Quantum bond vibrations in a C₁₉H₁₃⁺ skeleton with two five-membered rings and two six-membered rings

In a Su–Schrieffer–Heeger model without Coulomb terms, 18 π electrons in all, each of spin ½, move on 19 carbon atoms, bonded along 1–2–3–4–5–6–7–8–9–10–11–12–13–14–6, 3–19–18–17–4, 5–16–15–8, 7–11. The one-electron matrix h has −t on each of the 22 bonds, and each t is the coordinate of its own untruncated oscillator, with the potential (t − 1)²/κ and the quantum ω. In units of an unstrained bond's hopping, κ = 1 and ω = 0.1. Enclose the ground energy E, counted from the free oscillators' zero-point energy.

Bounds are rounded outwards (lower ones down, upper ones up), and both terms of a bond's energy are rounded so as to lower it. The tables' gaps come from the printed numbers.

At t = 1, det(x + h) = (x − 1)²(x + 1)(x¹⁶ + x¹⁵ − 20x¹⁴ − 20x¹³ + 158x¹² + 154x¹¹ − 634x¹⁰ − 580x⁹ + 1387x⁸ + 1119x⁷ − 1655x⁶ − 1039x⁵ + 1031x⁴ + 371x³ − 301x² − 23x + 22). The occupied Hückel levels are −2.531, −2.247, −1.715, −1.684, −1.270, −1.000, −1.000, −0.690, −0.480, which give −25.234. A Lewis structure that doubles 2–3, 4–17, 5–16, 6–14, 7–11, 8–15, 9–10, 12–13, 18–19, at t = 2, gives E ≤ −9·3 = −27.

At any geometry the electrons' energy is at least −tr|X| − μ, with X = h − μ, and tr|X| ≤ tr(A + XA⁻¹X)/2 for every matrix A > 0. That is quadratic in the t's, so H lies above a set of softened harmonic oscillators. For μ = 0 and a diagonal A, each atom adds −A/2. A bond gains −ct², with c the mean of 1/A on its two atoms, and its ground energy is −c/(1 − κc) + (ω/2)(√(1 − κc) − 1).
A = 2.5, as in McClelland's bound, gives E ≥ −19·1.25 − 22(0.6667 + 0.0113) = −38.666. Better, take A = 1.9 on the one atom with one bond, 2.4 on the eleven atoms with two bonds and 2.8 on the seven atoms with three bonds:
one bond of type 1–2: c = 215/456, 1 − κc = 241/456, energy −0.8922 − 0.0137
six bonds of type 2–2: c = 5/12, 1 − κc = 7/12, energy −0.7143 − 0.0119
nine bonds of type 2–3: c = 65/168, 1 − κc = 103/168, energy −0.6311 − 0.0109
six bonds of type 3–3: c = 5/14, 1 − κc = 9/14, energy −0.5556 − 0.01
So E ≥ −(1·1.9 + 11·2.4 + 7·2.8)/2 − 1·0.9059 − 6·0.7262 − 9·0.642 − 6·0.5656 = −38.3847.

From above, relaxing the bonds to t = 1 + κp, with p the bond order, moves the levels to −3.89, −3.43, −2.74, −2.67, −2.20, −1.63, −1.53, −1.29, −1.08, at an elastic cost of 7.968. From the unrounded levels, that determinant gives E ≤ −32.960, and mixing in states with one phonon and one electron–hole pair gives E ≤ −33.064 (30 ms). The unrounded levels' HOMO–LUMO gap goes from 0.088 to 0.666. The tables give upper minus lower bound relative to the upper bound's gain over Hückel, here 7.830. The choice A = |X|, with μ at the Fermi level, makes the inequality exact at one geometry. At the relaxed one its diagonal is 1.81, 2.27, 2.36, 2.19, 2.45, 2.44, 2.38, 2.31, 2.13, 2.04, 2.42, 2.15, 2.20, 2.16, 2.21, 2.06, 2.09, 2.06, 1.97. The first two rows are worked above, and the last bound is a separate certificate with a full matrix A.
A | E ≥ | gap
a number | −38.666 | 72%
by number of bonds | −38.3847 | 68%
|X| with every t ≈ 1.57 | no bound: the oscillators are unstable | undefined
|X| at the relaxed geometry | no bound: the oscillators are unstable | undefined
optimized (0.2 s) | −33.669 | 7.7%

The optimized A leaves frequencies of 0.06 to 0.78 times ω. Against the determinant it loses 0.709, 30% of that in the potential's minimum and 70% in zero-point energy, while the phonon admixture gains 0.104. Uncertified:
bonds | Hückel p | relaxed t | mean t in the lower bound
1–2 | 0.71 | 1.93 | 1.85
2–3 | 0.59 | 1.34 | 1.44
3–4 | 0.24 | 1.27 | 1.38
3–19 | 0.61 | 1.85 | 1.57
4–5 | 0.53 | 1.67 | 1.51
4–17 | 0.70 | 1.38 | 1.53
5–6 | 0.46 | 1.39 | 1.44
5–16 | 0.56 | 1.49 | 1.57
6–7 | 0.57 | 1.62 | 1.57
6–14 | 0.56 | 1.55 | 1.55
7–8 | 0.45 | 1.42 | 1.46
7–11 | 0.53 | 1.53 | 1.50
8–9 | 0.50 | 1.41 | 1.42
8–15 | 0.59 | 1.61 | 1.61
9–10 | 0.76 | 1.85 | 1.80
10–11 | 0.44 | 1.31 | 1.37
11–12 | 0.63 | 1.71 | 1.66
12–13 | 0.62 | 1.57 | 1.60
13–14 | 0.70 | 1.74 | 1.71
15–16 | 0.68 | 1.70 | 1.67
17–18 | 0.53 | 1.86 | 1.60
18–19 | 0.64 | 1.29 | 1.57

one change | range of relaxed t | E ≥, relaxed A | E ≥, optimized A | E ≤ | gap
ω = 0.03 | as above | unstable | −33.317 | −32.993 | 4.2%
ω = 0.3 | as above | unstable | −34.587 | −33.231 | 17%
ω = 0.5 | as above | unstable | −35.396 | −33.368 | 25%
ω = 1 | as above | unstable | −37.171 | −33.638 | 42%
κ = 0.1 | 1.02 to 1.08 | −26.148 | −26.114 | −26.006 | 14%
κ = 0.2 | 1.04 to 1.16 | unstable | −26.964 | −26.777 | 12%
κ = 0.3 | 1.06 to 1.24 | unstable | −27.805 | −27.549 | 11%
κ = 1.2 | 1.32 to 2.13 | unstable | −35.359 | −34.673 | 7.3%
κ = 1.5 | 1.36 to 2.43 | unstable | −37.911 | −37.105 | 6.8%